Blume–Emery–Griffiths model on the stretched diamond lattice, with J₁, J₂, K₁, h and D

The infinite stretched diamond lattice has sites (0,0,0), (1,1,1), repeated with periods (2,2,0), (2,−2,0) and (2,0,2), with metric R² = x² + y² + 3z². Each site has a spin S = 0 or ±1, and H = Σ J SᵢSⱼ + Σ K Sᵢ²Sⱼ² + Σ D Sᵢ² − Σ h Sᵢ, counting each pair once, with couplings labelled by symmetry class.

class | R² | example | pairs per site
1 | 5 | (0,0,0) to (1,1,1) | 2
2 | 8 | (0,0,0) to (2,2,0) | 2

Bound the ground-state energy per site, E₀, for (J₁, J₂, K₁, h, D) = (3, 1, 3, 1, 1), (−8, 6, 2, 4, 5) and (12, 4, 3, 16, 6).

With spatial averages M = ⟨S⟩, Q = ⟨S²⟩, C = ⟨SᵢSⱼ⟩ and X = ⟨Sᵢ²Sⱼ²⟩, the energy per site is E = 2J₁C₁ + 2J₂C₂ + 2K₁X₁ − hM + DQ. An inequality that holds in every state of a small cluster can be averaged over all the cluster's symmetry images. That makes it a linear constraint on these moments in any configuration, periodic or not. Below, a, b, c, … are the values on a cluster's sites, in order, and brackets give the classes of their pairs. Each step adds a constraint that the last optimum violates, and minimizes E again. The steps were picked from a wider search, with the final certificate known.

For (3, 1, 3, 1, 1), E = −M + Q + 6C₁ + 2C₂ + 6X₁. Term by term, E ≥ −9 at the moments (M, Q, C₁, C₂, X₁) = (1, 0, −1, −1, 0).
On the site a (0,0,0), the integer N = a has ⟨N⟩ = M and ⟨N²⟩ = Q, so N(N−1) ≥ 0 gives L₁ = −M + Q ≥ 0. It was −1 at the last optimum; now linear programming gives E ≥ −8 at (1, 1, −1, −1, 0).
On (0,0,0), (2,2,0) [in class 2], (a+b)(a+b−1) ≥ 0 gives L₂ = −M + Q + C₂ ≥ 0. It was −1; now E ≥ −7 at (0, 1, −1, −1, 0).
On (0,0,0), (1,1,1) [in class 1], ab + a²b² ≥ 0 in all 3² states, so L₃ = C₁ + X₁ ≥ 0. It was −1; now E ≥ −1 at (0, 1, −1, −1, 1).
On the triangle a (0,0,0), b (2,2,0), c (1,1,1) [ac, bc in class 1; ab in 2], (3a+3b+c)(3a+3b+c−1) ≥ 0 gives L₄ = −7M + 19Q + 12C₁ + 18C₂ ≥ 0. It was −11, but (0, 1, −1/12, −1, 1/12) still reaches −1.
On the sites of L₃, −a² − b² + a²b² ≥ −1 in all 3² states, so L₅ = 1 − 2Q + X₁ ≥ 0. It was −11/12; now E ≥ −6/11 at (−1/22, 1/2, 0, −6/11, 0).
On the sites of L₂, (a+b)(a+b+1) ≥ 0 gives L₆ = M + Q + C₂ ≥ 0. It was −1/11; now E ≥ −12/23 at (0, 12/23, −1/23, −12/23, 1/23).
On the sites of L₄, a² + b² + 2ab + ac + bc ≥ 0 in all 3³ states, so L₇ = Q + C₁ + C₂ ≥ 0. It was −1/23; now E ≥ −1/2 at (0, 1/2, 0, −1/2, 0).
The certificate is E + 1/2 = L₂ + 5L₃ + (1/2)L₅ + L₇ + (1/2)X₁, in which no term is negative. From above, a search of periodic cells suggests S = −1 where y ≡ 0 mod 4; S = +1 for 2; otherwise S = 0 (4-site cell). Per cell SᵢSⱼ sums to 0 over 8 and −4 over 8 pairs, which matches the optimum, so E₀ = −1/2.
Relative to the ordering energy (a uniformly random configuration’s energy minus this one’s), 10/3 + 1/2 = 23/6, the gap went 222%, 196%, 170%, 13%, 13%, 1.2%, 0.57%, 0, and dropping one constraint reopens it to 4.3% (L₂), 117% (L₃), 13% (L₅) or 0.57% (L₇). For general couplings the multipliers are h on L₂, 2J₁ − 2J₂ + h on L₃, (2J₂ − D)/2 on L₅, 2J₂ − h on L₇ and (2J₂ + 4K₁ + D − 4J₁ − 2h)/2 on X₁. Varying h alone, the proof holds for 0 ≤ h ≤ 3/2.

For (−8, 6, 2, 4, 5), E = −4M + 5Q − 16C₁ + 12C₂ + 4X₁. With L₁ to L₇, E ≥ −39/2 at (0, 1/2, 1, −1/2, 0).
On the sites of L₃, −ab + a²b² ≥ 0 in all 3² states, so L₈ = −C₁ + X₁ ≥ 0. It was −1; now E ≥ −19 at (0, 1, 1, −1, 1).
On the sites of L₄, a² + b² + 2ab − ac − bc ≥ 0 in all 3³ states, so L₉ = Q − C₁ + C₂ ≥ 0. It was −1; now E ≥ −11 at (1, 1, 1, 0, 1).
On the parallelogram a (0,0,0), b (2,2,0), c (−1,−1,1), d (1,1,1), add these lines, whose means follow the arrows:
  −(b + c) → −2M
  2(a² + d²) + b² + c² → 6Q
  −2(ac + bd) − 3ad → −7C₁
  2(ab + cd) → 4C₂
  −a²d² → −X₁
Over 3⁴ states the least sum is 0, so L₁₀ = −2M + 6Q − 7C₁ + 4C₂ − X₁ ≥ 0. It was −4; now E ≥ −5 at (1/5, 3/5, 1/5, −2/5, 1/5).
The certificate is E + 5 = L₂ + 5L₅ + (1/2)L₈ + 5L₉ + (3/2)L₁₀. Take S = −1 where y ≡ 0 mod 5; S = +1 for 2, 3; otherwise S = 0 (10-site cell). Per cell SᵢSⱼ sums to 4 over 20 and −8 over 20 pairs, which matches the optimum, so E₀ = −5.
Relative to the ordering energy, 46/9 + 5 = 91/9, the gap went 143%, 138%, 59%, 0, and dropping one constraint reopens it to 3.1% (L₂), 33% (L₅), 0.99% (L₈), 7.1% (L₉) or 59% (L₁₀). As M = 1/5 − (3/5)L₂ − (1/5)L₅ + (7/5)L₉ − (1/5)L₁₀, any configuration within ε of E₀ has 1/5 − (3/5)ε ≤ M ≤ 1/5 + (7/25)ε.

For (12, 4, 3, 16, 6), E = −16M + 6Q + 24C₁ + 8C₂ + 6X₁. With L₁ to L₁₀, E ≥ −28 at (1, 1, −1, 0, 1).
On the sites of L₃, (a+b)(a+b−1) ≥ 0 gives L₁₁ = −M + Q + C₁ ≥ 0. It was −1; now E ≥ −12 at (1/2, 1, −1/2, −1/2, 1).
On the sites of L₄, (a+b+c)(a+b+c−1) ≥ 0 gives L₁₂ = −3M + 3Q + 4C₁ + 2C₂ ≥ 0. It was −3/2; now E ≥ −8 at (0, 1, −1, 1/2, 1).
On a (−2,−2,0), b (0,0,0), c (2,2,0), d (−1,−1,1), e (1,1,1), f (3,3,1), add:
  −(a + f) − 2(b + c + d + e) → −10M
  4(b² + c² + d² + e²) + a² + f² → 18Q
  5(bd + be + ce) + 3(ad + cf) → 21C₁
  2(ab + bc + de + ef) → 8C₂
  −(a²d² + b²d² + b²e² + c²e² + c²f²) → −5X₁
Over 3⁶ states the least sum is 0, so L₁₃ = −10M + 18Q + 21C₁ + 8C₂ − 5X₁ ≥ 0. It was −4; now E ≥ −13/2 at (1/4, 3/4, −1/2, 1/4, 1/2).
On a (−2,−2,0), b (0,0,0), c (2,2,0), d (4,4,0), e (−3,−3,1), f (−1,−1,1), g (1,1,1), k (3,3,1), l (5,5,1), add:
  −(e + l) − 2(a + b + c + d + f + g + k) → −16M
  a² + d² → 2Q
  3(af + bf + bg + cg + ck + dk) + 2(ae + dl) → 22C₁
  ab + bc + cd + ef + fg + gk + kl → 7C₂
  a²f² + b²f² + b²g² + c²g² + c²k² + d²k² → 6X₁
Over 3⁹ states the least sum is −7, so L₁₄ = 7 − 16M + 2Q + 22C₁ + 7C₂ + 6X₁ ≥ 0. It was −7/4; now E ≥ −26/5 at (1/5, 3/5, −2/5, 1/5, 2/5).
The certificate is E + 26/5 = (251/140)L₃ + (1/70)L₁₁ + (6/5)L₁₂ + (1/20)L₁₃ + (26/35)L₁₄. Take S = −1 where y ≡ 0 mod 5; S = +1 for 1, 4; otherwise S = 0 (10-site cell). Per cell SᵢSⱼ sums to −8 over 20 and 4 over 20 pairs, which matches the optimum, so E₀ = −26/5.
Relative to the ordering energy, 20/3 + 26/5 = 178/15, the gap went 192%, 57%, 24%, 11%, 0, and dropping one constraint reopens it to 7.6% (L₃), 0.043% (L₁₁), 4.3% (L₁₂), 2.5% (L₁₃) or 11% (L₁₄). The simpler choice of S = −1 where y ≡ 0, 5 mod 8; S = +1 for 1, 4, 6; otherwise S = 0 (8-site cell) has moments (1/8, 5/8, −3/8, 0, 3/8), so the certificate's nonzero terms are L₁₁ = 1/8, L₁₃ = 1/4 and L₁₄ = 1/4, and it lies (1/70)·(1/8) + (1/20)·(1/4) + (26/35)·(1/4) = 1/5 above the lower bound.

The searches whose results were kept took 2 s.